Free energy of a mixed-spin Heisenberg cluster of seven sites

Quantum spins a, d of size 5/2 and b, c, e, f, g of size 1/2 have H = ΣJ S·S′ = a·b + a·d + a·e + a·f + b·c + b·f + c·d + c·g + d·e + d·f. With ħ and Boltzmann's constant 1, bound F = −T ln Z at T = 5.

Bounds are rounded outwards (lower ones down, upper ones up), and the gaps between them come from the printed numbers.

There are 6² × 2⁵ = 1152 states. With X = S(S + 1) = 35/4 and 3/4, the means mₙ of Hⁿ over them are m₁ = 0, m₂ = ΣJ²XX′/3 = (6×(3/4)×(35/4) + (35/4)² + 3×(3/4)²)/3 = 941/24 and, with three triangles, abf, ade and adf, m₃ = (2/3)ΣΠ(JX) − ΣJ³XX′/6 = (2/3)(315/64 + 2×3675/64) − (941/8)/6 = 5783/96. Exact integer traces give the next ones as 347507/96, 2720395/192, 180515165/384, 758655163/256.

Adding angular momenta, b·(a + f) ≥ −2, (a·d + a·f + d·f) ≥ −35/4, e·(a + d) ≥ −3 and c·(b + d + g) ≥ −9/4, so H ≥ −16. Parallel spins give the ceiling 29/2.

Z/1152 is the mean over the spectrum of φ(x) = exp(−(1/5)x), whose derivatives alternate in sign. A Gauss, Radau or Lobatto rule replaces the spectrum by a few weighted nodes with the same first K moments. It fixes none, one or both of those two ends as nodes, and the others are the roots of an orthogonal polynomial. By Hermite's remainder it overestimates Z if it has a node at −16, and otherwise underestimates it.
K = 2: Radau gives (941/7085) φ(−16) + 0.8672 φ(941/384) ≈ 3.2583 + 0.5312, so F ≥ −41.908.
   Radau gives 0.84283 φ(−941/348) + (941/5987) φ(29/2) ≈ 1.4475 + 0.0086, so F ≤ −37.125.
K = 3: Lobatto gives 0.064485 φ(−16) + 0.82905 φ(−0.6175) + 0.10646 φ(29/2) ≈ 1.582 + 0.938 + 0.006, so F ≥ −39.880.
   Gauss, from the roots of 22584x² − 34698x − 885481, gives 0.56089 φ(−5.5404) + 0.4391 φ(7.077) ≈ 1.6987 + 0.1066, so F ≤ −38.199.
K = 4: Radau, from the roots of x² − 4.9008x − 30.964, gives 0.02717 φ(−16) + 0.64670 φ(−3.6298) + 0.3261 φ(8.531) ≈ 0.6665 + 1.3365 + 0.0592, so F ≥ −38.866.
   Radau, from the roots of x² + 3.41069x − 25.8313, gives 0.39880 φ(−7.0663) + 0.54400 φ(3.6556) + 0.05720 φ(29/2) ≈ 1.6388 + 0.2619 + 0.0031, so F ≤ −38.465.
K = 5: Lobatto, from the roots of x² + 0.432355x − 27.6705, gives 0.01334 φ(−16) + 0.4936 φ(−5.481) + 0.4476 φ(5.049) + 0.04545 φ(29/2) ≈ 0.327 + 1.477 + 0.163 + 0.003, so F ≥ −38.637.
   Gauss, from the roots of x³ − 3.1383x² − 87.502x + 62.808, gives 0.27252 φ(−8.3064) + 0.55297 φ(0.70400) + 0.1745 φ(10.74) ≈ 1.4351 + 0.4803 + 0.0204, so F ≤ −38.548.
K = 6: Radau, from the roots of x³ − 7.11472x² − 68.0146x + 185.933, gives 0.0070606 φ(−16) + 0.37170 φ(−6.8298) + 0.49224 φ(2.3475) + 0.12900 φ(11.597) ≈ 0.1732 + 1.4569 + 0.3078 + 0.0127, so F ≥ −38.587.
   Radau, from the roots of x³ + 3.98208x² − 63.2168x − 121.121, gives 0.17837 φ(−9.3554) + 0.49807 φ(−1.8038) + 0.29012 φ(7.1772) + 0.03344 φ(29/2) ≈ 1.1586 + 0.7144 + 0.0691 + 0.0018, so F ≤ −38.569.

Twenty traces took 0.3 s. Gaps are relative to −T ln 1152 − F, which is 3.33 at the last row's midpoint.
K | F ≥ | F ≤ | gap
6 | −38.587 | −38.569 | 0.54%
7 | −38.5764 | −38.5735 | 0.087%
8 | −38.57486 | −38.57440 | 0.014%
9 | −38.574564 | −38.574507 | 0.0017%
10 | −38.5745327 | −38.5745253 | 0.00022%
11 | −38.57452777 | −38.57452700 | 2.3×10⁻⁵%
For the lower bound at K = 6, the bond-by-bond floor −43/2 gives −38.600, and the floor −13.14 from a certified diagonalization gives −38.582.

The susceptibility has χT = tr M²e^(−H/T)/Z, with M = ΣSᶻ. The same rules bound that trace, on the spectrum weighted by M², and it is divided by the opposite bound on Z. The mean of M² over all states is ΣX/3 = 85/12, that of M²H is (2/9)ΣJXX′ = 941/36, and higher powers of H give 98377/288, 3345163/1152, 45110519/1152, 251371981/576. With K = 12:
T | F ≥ | F ≤ | χT ≥ | χT ≤
20 | −141.936 | −141.935 | 5.866 | 5.867
10 | −72.321 | −72.320 | 4.854 | 4.855
5 | −38.575 | −38.574 | 3.422 | 3.423
5/2 | −23.091 | −23.090 | 2.037 | 2.038
5/4 | −16.70 | −16.66 | 1.11 | 1.20